Exactly solvable pieces for the spin-1/2 Heisenberg model on a partly bond-decorated hyperhoneycomb lattice, J = (1, 1)

Spins 1/2 sit on the infinite hyperhoneycomb lattice with an extra site on each bond of one kind. Its 3D cell has eight sites (A1 to A4, B1 to B4), and B4(0,1,0) is B4 shifted by (0,1,0) cells. Each cell's ten bonds form two symmetry classes:
class 1, J₁ = 1: A1–A3, A2–A4 (original bonds, making dimers)
class 2, J₂ = 1: A1–B1, A1–B4(0,1,0), A2–B1, A2–B4, A3–B2, A3–B3(0,0,1), A4–B2(1,0,−1), A4–B3 (making chains)
H = Σ J Sᵢ·Sⱼ counts each bond once, with ħ = 1. Bound the ground-state energy per site, e.

Decimal bounds are rounded outwards (lower ones down, upper ones up). Gaps and percentages come from the printed numbers.

Let cₖ be the mean of ⟨S·S⟩ over class k. The classes have 1/4 and 1 bonds per site, so e = (1/4)c₁ + c₂. An operator inequality on a small piece, averaged over its symmetry copies, constrains c₁ and c₂ in any state. Minimizing e under such constraints gives a lower bound. A piece's sites are numbered as listed, and a sum of spins shares its letter with its quantum number.

Single bonds allow −3/4 ≤ c₁, c₂ ≤ 1/4, so e ≥ −15/16, with the optimum c = (−3/4, −3/4).

Stars.
(a) On the two-arm star {A1, B1, B4(0,1,0)}, K = S₂+S₃ and T = S₁+K give S₁·K = (1/2)T(T+1) − (1/2)K(K+1) − 3/8, with minimum −1 at (K, T) = (1, 1/2) (next 0 at (0, 1/2), then 1/2 at (1, 3/2)). Its two bonds of class 2 give 2c₂ ≥ −1, which the last optimum's −3/2 violates.
(b) On the three-arm star {A1, A3, B1, B4(0,1,0)}, K = S₂+S₃+S₄ and T = S₁+K give S₁·K = (1/2)T(T+1) − (1/2)K(K+1) − 3/8, with minimum −5/4 at (K, T) = (3/2, 1) (next −3/4 at (1/2, 0), then 1/4 at (1/2, 1)). Its bonds 1–2 (class 1) and 1–3, 1–4 (class 2) give c₁ + 2c₂ ≥ −5/4, which the last optimum's −9/4 violates.
By (a) and (b), e = (1/4)(2c₂) + (1/4)(c₁ + 2c₂) ≥ −1/4 − 5/16 = −9/16, now at c = (−1/4, −1/2).

Trial states give upper bounds.
Put A3, A4, B1 and B4 down and A1, A2, B2 and B3 up in every cell. Then 2 of 2 and 8 of 8 bonds are antiparallel, so c = (−1/4, −1/4) and e ≤ −5/16 = −0.3125.
On each antiparallel bond, with i up and j down, now apply exp(−2iθ SˣᵢSʸⱼ), and write s = sin θ, u = cos θ. These gates commute, and a partner of spin S shortens a site's mean spin by u^(2S). Summing 2S over a site's partners gives m = 3 (A1, A2, A3, A4) and 2 (B1, B2, B3, B4). With g = uᵐ⁻¹, a gated bond's ⟨S·S⟩ is multiplied by gᵢgⱼ + s(gᵢ + gⱼ):
  c₁ = −(1/4)u⁴ − (1/2)su²
  c₂ = −(1/4)u³ − (1/4)su − (1/4)su²
At s = 0.41, c ≈ (−0.3436, −0.3684) and e ≤ −0.4543.
Or isolate the bonds {A1, B1}, {A2, B4}, {A3, B2} and {A4, B3}, repeated in every cell. Rotation-averaged ground states make all other bonds vanish. So e ≤ (−4 × 3/4)/8 = −3/8 = −0.375.

Each row keeps the pieces above it, except in the last column. Gaps run from the exact fractions above to the −0.4543 of the gated state, relative to its magnitude.
pieces added | inequalities kept for these pieces (the strongest for each left side) | e ≥ | gap | e ≥ from these and single bonds
single bonds | 4 | −0.9375 | 106% | −0.9375
stars | 3 | −0.5625 | 24% | −0.5625
Of the inequalities kept in all rows together, one isn't printed above, as no bound in the table needs it.

So −0.5625 ≤ e ≤ −0.4543. The gated state leaves slack 0.2632 in (a) and 0.1696 in (b). Multiplied by 1/4 and 1/4, that is 61% and 39% of the gap of 0.1082. With e ≤ −0.4543, the inequalities above force −0.683 ≤ c₁ ≤ 0.183; −0.500 ≤ c₂ ≤ −0.283. Separable pairs have c₂ ≥ −1/4, so there are entangled bonds in class 2.

Varying J₂ alone needs no new inequality. The bound is then a broken line:
J₂ | optimal c | e ≥
0 to 1/2 | (−3/4, −1/4) | −3/16 − (1/4)J₂
1/2 to 2 | (−1/4, −1/2) | −1/16 − (1/2)J₂